E⊗e Jahn–Teller model with split frequencies: lowest level of a sector

A doublet (σz = ±1, σ₊ = σ₋† = |↑⟩⟨↓|) couples to the two circular components a and b of an untruncated vibration. In units of a's quantum,
H = a†a + 2b†b + 0.2(aσ₊ + a†σ₋) + 0.2(b†σ₊ + bσ₋).
Enclose the lowest energy E among the states that H connects to |0,0,↓⟩ (no quanta in a, none in b).

Bounds are rounded outwards (lower ones down, upper ones up). Gaps, misses and percentage errors come from the printed numbers.

aσ₊ annihilates |0,0,↓⟩, and b†σ₊ and a†σ₋ alternately generate |0,0,↓⟩, |0,1,↑⟩, |1,1,↓⟩, |1,2,↑⟩, |2,2,↓⟩, …. In this chain d(n) = ⟨n|H|n⟩ and β(n) = ⟨n−1|H|n⟩², counting sites from 0.
|j,j,↓⟩: d(2j) = j + 2j = 3j, β(2j) = 0.04j.
|j,j+1,↑⟩: d(2j+1) = j + 2(j+1) = 3j + 2, β(2j+1) = 0.04(j+1).
Thus d = 0, 2, 3, 5, 6, 8, 9, 11, … and β = 0, 0.04, 0.04, 0.08, 0.08, 0.12, 0.12, 0.16, ….

For any weight q > 0, a link can lower the energy by at most qψ(n)² + (β/q)ψ(n−1)², by a completed square. So H ≥ diag R, with R(n) = d(n) − q(n) − β(n+1)/q(n+1) and q(0) = 0. The weights q(2j) = 2j and q(2j+1) = 2(j+1) give
R(2j) = 3j − 2j − 0.02 = j − 0.02,
R(2j+1) = 3j + 2 − 2(j+1) − 0.02 = j − 0.02.
So R = −0.02, −0.02, 0.98, 0.98, 1.98, … and E ≥ R(0) = −0.02.

Now keep sites 0 to 3 exact. For the tail, q(2j) = 1.6j and q(2j+1) = 1.6(j+1) give
R(2j) = 3j − 1.6j − 0.025 = 1.4j − 0.025,
R(2j+1) = 3j + 2 − 1.6(j+1) − 0.025 = 1.4j + 0.375.
Beyond site 3, R(n) ≥ R(4) = 2.775 ≥ x = −0.0201, so there the pivots of H − x, eliminated inwards by p(n) = d(n) − x − β(n+1)/p(n+1), are at least q(n). From q(4) = 3.2, rounding down:
p(3): 5.0201 − 0.08/3.2 → 4.9951
p(2): 3.0201 − 0.08/4.9951 → 3.004
p(1): 2.0201 − 0.04/3.004 → 2.0067
p(0): 0.0201 − 0.04/2.0067 → 0.0001
All are positive, so E ≥ −0.0201. The state ψ = (10, −1) has Σψ² = 101 and Σdψ² = 2 = 2, and the links subtract 2(10√0.04) ≥ 4, so ⟨H⟩ ≤ (2 − 4)/101 ≤ −0.0198.

The coupling lowers the level by S = d(0) − E ≈ 0.0199. Each row is a separate certificate, whose pivots keep more digits than the worked ones.
last site kept | lower (pivots) | upper (chain cut there) | gap/S | time
1 | −0.02005 | −0.01980 | 0.013 | 3 ms
2 | −0.0199345 | −0.0199333 | 6.0e-5 | 4 ms
3 | −0.0199340374 | −0.0199340338 | 1.8e-7 | 3 ms

The bound −0.02 misses by 0.33% of S, of which 66% is ⟨R⟩ − R(0) and 34% the dropped squares. Uncertified, ⟨a†a⟩ ≈ 4.37e-5, ⟨b†b⟩ ≈ 0.00988 and ⟨σz⟩ ≈ −0.980.

Second-order perturbation theory about site 0 gives 0 − 0.04/2 ≈ −0.020000000, which is too low by 0.33% of S. Fourth order adds (0.04/2²)(0.04/2 − 0.04/3) ≈ 0.000066667, and the sum, −0.019933333, is too high by 0.0035% of S.

With the couplings scaled by λ, new round weights, and the miss and S taken from each row's upper bound:
λ | bound from the least R | E | its miss/S
0.25 | −0.001250000 | [−0.001249740, −0.001249739] | 0.021%
0.5 | −0.00500000 | [−0.00499585, −0.00499584] | 0.083%
1.5 | −0.045000 | [−0.044671, −0.044670] | 0.74%
2 | −0.08000 | [−0.07898, −0.07897] | 1.3%
3 | −0.18000 | [−0.17507, −0.17506] | 2.8%